Bazley against Temple for masses 3/2, 1 and ∞ and charges −1, −1 and 2

In the 3D continuum (ħ = 1), three particles with masses 3/2, 1 and ∞ and charges −1, −1 and 2 have
H = p₁²/3 + p₂²/2 + 1/r₁₂ − 2/r₁₃ − 2/r₂₃.
E is the bottom of the spectrum, with particle 3 fixed.

Final and intermediate bounds are rounded outwards (lower ones down, upper ones up). Gaps come from the printed bounds.

1. Bazley's projection. Without 1/r₁₂ the ground state is exp(−3r₁₃ − 2r₂₃), at −3 − 2 = −5, and the next level is 3/2 higher. That alone gives E ≥ −5. The bare ground state has ⟨r₁₂⟩ = 3/6 + 3/4 − (3·3² + 7·3·2 + 3·2²)/(2·5³) = 0.926, so by Cauchy–Schwarz 1/r₁₂ is at least 1/0.926 times its projector. That lifts this one state and leaves the next level where it is.
E ≥ −5 + min(1/0.926, 3/2) = −1815/463 ≥ −3.921. It also shows that H's second level is at least −3.5.

2. Screened exponents. For ψ = exp(−2.8r₁₃ − 1.4r₂₃),
Hψ/ψ = −539/150 − 2/(15r₁₃) − 0.6/r₂₃ + 1/r₁₂.
1/r₁₃ has mean and standard deviation 2.8, and 1/r₂₃ has 1.4, independently. Particle 2's cloud has the potential 1/r − (1.4 + 1/r)e^(−2.8r), and ⟨1/r₁₂²⟩ = ∫k dk/((1 + k²/31.36)(1 + k²/7.84))².
⟨1/r₁₂⟩ = 2.8·1.4·(2.8² + 3·2.8·1.4 + 1.4²)/4.2³ ≈ 1.14074
⟨1/r₁₂²⟩ = 2·3.92²·9.8/5.88² − 8·3.92⁴·ln(2.8/1.4)/5.88³ ≈ 2.27049, so Var(1/r₁₂) ≈ 0.96920
⟨1/(r₁₂r₁₃)⟩ = 2.8²·1.4·5.6/4.2² ≈ 3.48444, so their covariance is about 0.29037
⟨1/(r₁₂r₂₃)⟩ = 1.4²·2.8·7/4.2² ≈ 2.17778, so their covariance is about 0.58074
H's mean is −539/150 − (2/15)·2.8 − 0.6·1.4 + 1.14074, between −3.666 and −3.665, so E ≤ −3.665. Its variance, about ((2/15)·2.8)² + (0.6·1.4)² + 0.96920 − (4/15)·0.29037 − 1.2·0.58074, is at most 1.040.
Temple's inequality, mean − variance/(second level − mean), gives E ≥ −3.666 − 1.040/(3.665 − 3.5) ≥ −9.970.

3. Retuned exponents, aimed at Temple's bound. For ψ = exp(−2.93r₁₃ − 1.3r₂₃),
Hψ/ψ = −111199/30000 − 7/(150r₁₃) − 0.7/r₂₃ + 1/r₁₂.
1/r₁₃ has mean and standard deviation 2.93, and 1/r₂₃ has 1.3, independently.
⟨1/r₁₂⟩ = 2.93·1.3·(2.93² + 3·2.93·1.3 + 1.3²)/4.23³ ≈ 1.092163
⟨1/r₁₂²⟩ = 2·3.809²·10.2749/6.8949² − 8·3.809⁴·ln(2.93/1.3)/6.8949³ ≈ 2.096621, so Var(1/r₁₂) ≈ 0.90380
⟨1/(r₁₂r₁₃)⟩ = 2.93²·1.3·5.53/4.23² ≈ 3.449237, so their covariance is about 0.24920
⟨1/(r₁₂r₂₃)⟩ = 1.3²·2.93·7.16/4.23² ≈ 1.981466, so their covariance is about 0.56165
H's mean is −111199/30000 − (7/150)·2.93 − 0.7·1.3 + 1.092163, between −3.662 and −3.661, so E ≤ −3.661. Its variance, about ((7/150)·2.93)² + (0.7·1.3)² + 0.90380 − (7/75)·0.24920 − 1.4·0.56165, is at most 0.9411.
Temple's inequality gives E ≥ −3.662 − 0.9411/(3.661 − 3.5) ≥ −9.508.

Result: −3.921 ≤ E ≤ −3.665. Relative to the trial state's total binding, 3.665, the gaps are 36.4% (no repulsion), 7.0% (Bazley), 172% (Temple, screened exponents) and 159% (Temple, retuned exponents). A large basis gives −3.717 (uncertified), 0.204 above the lower bound and 0.052 below the upper. By Eckart's inequality, the ground state's weight in exp(−2.8r₁₃ − 1.4r₂₃) is at least (3.665 − 3.5)/(3.921 − 3.5) ≥ 0.39.

Second case. Three particles with masses 3/2, 1 and ∞ and charges −1/2, −1 and 2 have
H = p₁²/3 + p₂²/2 + 1/(2r₁₂) − 1/r₁₃ − 2/r₂₃.

1. Bazley's projection. Without 1/(2r₁₂) the ground state is exp(−3r₁₃/2 − 2r₂₃), at −3/4 − 2 = −11/4, and the next level is 9/16 higher. That alone gives E ≥ −2.75. The bare ground state has ⟨r₁₂⟩ = 3/3 + 3/4 − (3·(3/2)² + 7·(3/2)·2 + 3·2²)/(2·(7/2)³) ≤ 1.287, so by Cauchy–Schwarz 1/(2r₁₂) is at least (1/2)/1.287 times its projector.
E ≥ −11/4 + min((1/2)/1.287, 9/16) ≥ −2.3615. It also shows that H's second level is at least −2.1875.

2. Screened exponents. For ψ = exp(−1.1r₁₃ − 1.9r₂₃),
Hψ/ψ = −53/24 − 4/(15r₁₃) − 0.1/r₂₃ + 1/(2r₁₂).
1/r₁₃ has mean and standard deviation 1.1, and 1/r₂₃ has 1.9, independently. Particle 2's cloud has the potential 1/r − (1.9 + 1/r)e^(−3.8r), and ⟨1/r₁₂²⟩ = ∫k dk/((1 + k²/4.84)(1 + k²/14.44))².
⟨1/r₁₂⟩ = 1.1·1.9·(1.1² + 3·1.1·1.9 + 1.9²)/3³ ≈ 0.85844815
⟨1/r₁₂²⟩ = 2·2.09²·4.82/2.4² − 8·2.09⁴·ln(1.9/1.1)/2.4³ ≈ 1.2756531, so Var(1/r₁₂) ≈ 0.53872
⟨1/(r₁₂r₁₃)⟩ = 1.1²·1.9·4.9/3² ≈ 1.2516778, so their covariance is about 0.30738
⟨1/(r₁₂r₂₃)⟩ = 1.9²·1.1·4.1/3² ≈ 1.8090111, so their covariance is about 0.17796
H's mean is −53/24 − (4/15)·1.1 − 0.1·1.9 + (1/2)·0.85844815, between −2.2625 and −2.2624, so E ≤ −2.2624. Its variance, about ((4/15)·1.1)² + (0.1·1.9)² + (1/4)·0.53872 − (4/15)·0.30738 − 0.1·0.17796, is at most 0.1571.
Temple's inequality, mean − variance/(second level − mean), gives E ≥ −2.2625 − 0.1571/(2.2624 − 2.1875) ≥ −4.3600.

3. Retuned exponents, aimed at Temple's bound. For ψ = exp(−1.06r₁₃ − 1.97r₂₃),
Hψ/ψ = −138899/60000 − 22/(75r₁₃) − 0.03/r₂₃ + 1/(2r₁₂).
1/r₁₃ has mean and standard deviation 1.06, and 1/r₂₃ has 1.97, independently.
⟨1/r₁₂⟩ = 1.06·1.97·(1.06² + 3·1.06·1.97 + 1.97²)/3.03³ ≈ 0.8459281
⟨1/r₁₂²⟩ = 2·2.0882²·5.0045/2.7573² − 8·2.0882⁴·ln(1.97/1.06)/2.7573³ ≈ 1.243413, so Var(1/r₁₂) ≈ 0.52782
⟨1/(r₁₂r₁₃)⟩ = 1.06²·1.97·5/3.03² ≈ 1.205487, so their covariance is about 0.30880
⟨1/(r₁₂r₂₃)⟩ = 1.97²·1.06·4.09/3.03² ≈ 1.832637, so their covariance is about 0.16616
H's mean is −138899/60000 − (22/75)·1.06 − 0.03·1.97 + (1/2)·0.8459281, between −2.2621 and −2.2620, so E ≤ −2.2620. Its variance, about ((22/75)·1.06)² + (0.03·1.97)² + (1/4)·0.52782 − (22/75)·0.30880 − 0.03·0.16616, is at most 0.1366.
Temple's inequality gives E ≥ −2.2621 − 0.1366/(2.2620 − 2.1875) ≥ −4.0957.

Result: −2.3615 ≤ E ≤ −2.2624. Relative to the trial state's total binding, 2.2624, the gaps are 21.6% (no repulsion), 4.4% (Bazley), 92.7% (Temple, screened exponents) and 81.0% (Temple, retuned exponents). A large basis gives −2.2772 (uncertified). By Eckart's inequality, the ground state's weight in exp(−1.1r₁₃ − 1.9r₂₃) is at least (2.2624 − 2.1875)/(2.3615 − 2.1875) ≥ 0.43.

Third case. Three particles with masses 3/2, 1 and ∞ and charges −3/4, −1 and 2 have
H = p₁²/3 + p₂²/2 + 3/(4r₁₂) − 3/(2r₁₃) − 2/r₂₃.

1. Bazley's projection. Without 3/(4r₁₂) the ground state is exp(−9r₁₃/4 − 2r₂₃), at −27/16 − 2 = −59/16, and the next level is 81/64 higher. That alone gives E ≥ −3.6875. The bare ground state has ⟨r₁₂⟩ = 3/(9/2) + 3/4 − (3·(9/4)² + 7·(9/4)·2 + 3·2²)/(2·(17/4)³) ≤ 1.035, so by Cauchy–Schwarz 3/(4r₁₂) is at least (3/4)/1.035 times its projector.
E ≥ −59/16 + min((3/4)/1.035, 81/64) = −3271/1104 ≥ −2.9629. It also shows that H's second level is at least −2.4219.

2. Unscreened exponents. For ψ = exp(−2.25r₁₃ − 2r₂₃),
Hψ/ψ = −3.6875 + 3/(4r₁₂).
1/r₁₃ has mean and standard deviation 2.25, and 1/r₂₃ has 2, independently. Particle 2's cloud has the potential 1/r − (2 + 1/r)e^(−4r), and ⟨1/r₁₂²⟩ = ∫k dk/((1 + k²/20.25)(1 + k²/16))².
⟨1/r₁₂⟩ = 2.25·2·(2.25² + 3·2.25·2 + 2²)/4.25³ ≈ 1.3226135
⟨1/r₁₂²⟩ = 2·4.5²·9.0625/1.0625² − 8·4.5⁴·ln(2.25/2)/1.0625³ ≈ 2.9875494, so Var(1/r₁₂) ≈ 1.23824
⟨1/(r₁₂r₁₃)⟩ = 2.25²·2·6.25/4.25² ≈ 3.5034602, so their covariance is about 0.527580
⟨1/(r₁₂r₂₃)⟩ = 2²·2.25·6.5/4.25² ≈ 3.2387543, so their covariance is about 0.593527
H's mean is −3.6875 + (3/4)·1.3226135, between −2.6956 and −2.6955, so E ≤ −2.6955. Its variance, about (9/16)·1.23824, is at most 0.6966.
Temple's inequality, mean − variance/(second level − mean), gives E ≥ −2.6956 − 0.6966/(2.6955 − 2.4219) ≥ −5.2417.

3. Screened exponents. For ψ = exp(−2r₁₃ − 1.7r₂₃),
Hψ/ψ = −1667/600 − 1/(6r₁₃) − 0.3/r₂₃ + 3/(4r₁₂).
1/r₁₃ has mean and standard deviation 2, and 1/r₂₃ has 1.7, independently.
⟨1/r₁₂⟩ = 2·1.7·(2² + 3·2·1.7 + 1.7²)/3.7³ ≈ 1.147138
⟨1/r₁₂²⟩ = 2·3.4²·6.89/1.11² − 8·3.4⁴·ln(2/1.7)/1.11³ ≈ 2.248802, so Var(1/r₁₂) ≈ 0.93288
⟨1/(r₁₂r₁₃)⟩ = 2²·1.7·5.4/3.7² ≈ 2.682250, so their covariance is about 0.38797
⟨1/(r₁₂r₂₃)⟩ = 1.7²·2·5.7/3.7² ≈ 2.406574, so their covariance is about 0.45644
H's mean is −1667/600 − (1/6)·2 − 0.3·1.7 + (3/4)·1.147138, between −2.7614 and −2.7613, so E ≤ −2.7613. Its variance, about ((1/6)·2)² + (0.3·1.7)² + (9/16)·0.93288 − 0.25·0.38797 − 0.45·0.45644, is at most 0.5936.
Temple's inequality gives E ≥ −2.7614 − 0.5936/(2.7613 − 2.4219) ≥ −4.5104.

4. Retuned exponents, aimed at Temple's bound. For ψ = exp(−2.05r₁₃ − 1.82r₂₃),
Hψ/ψ = −91711/30000 − 2/(15r₁₃) − 0.18/r₂₃ + 3/(4r₁₂).
1/r₁₃ has mean and standard deviation 2.05, and 1/r₂₃ has 1.82, independently.
⟨1/r₁₂⟩ = 2.05·1.82·(2.05² + 3·2.05·1.82 + 1.82²)/3.87³ ≈ 1.204252
⟨1/r₁₂²⟩ = 2·3.731²·7.5149/0.8901² − 8·3.731⁴·ln(2.05/1.82)/0.8901³ ≈ 2.476796, so Var(1/r₁₂) ≈ 1.0266
⟨1/(r₁₂r₁₃)⟩ = 2.05²·1.82·5.69/3.87² ≈ 2.905825, so their covariance is about 0.43711
⟨1/(r₁₂r₂₃)⟩ = 1.82²·2.05·5.92/3.87² ≈ 2.684086, so their covariance is about 0.49235
H's mean is −91711/30000 − (2/15)·2.05 − 0.18·1.82 + (3/4)·1.204252, between −2.7548 and −2.7547, so E ≤ −2.7547. Its variance, about ((2/15)·2.05)² + (0.18·1.82)² + (9/16)·1.0266 − 0.2·0.43711 − 0.27·0.49235, is at most 0.5392.
Temple's inequality gives E ≥ −2.7548 − 0.5392/(2.7547 − 2.4219) ≥ −4.3750.

Result: −2.9629 ≤ E ≤ −2.7613. Relative to the trial state's total binding, 2.7613, the gaps are 33.5% (no repulsion), 7.3% (Bazley), 89.8% (Temple, unscreened exponents), 63.3% (Temple, screened exponents) and 58.4% (Temple, retuned exponents). A large basis gives −2.8006 (uncertified). By Eckart's inequality, the ground state's weight in exp(−2r₁₃ − 1.7r₂₃) is at least (2.7613 − 2.4219)/(2.9629 − 2.4219) ≥ 0.62.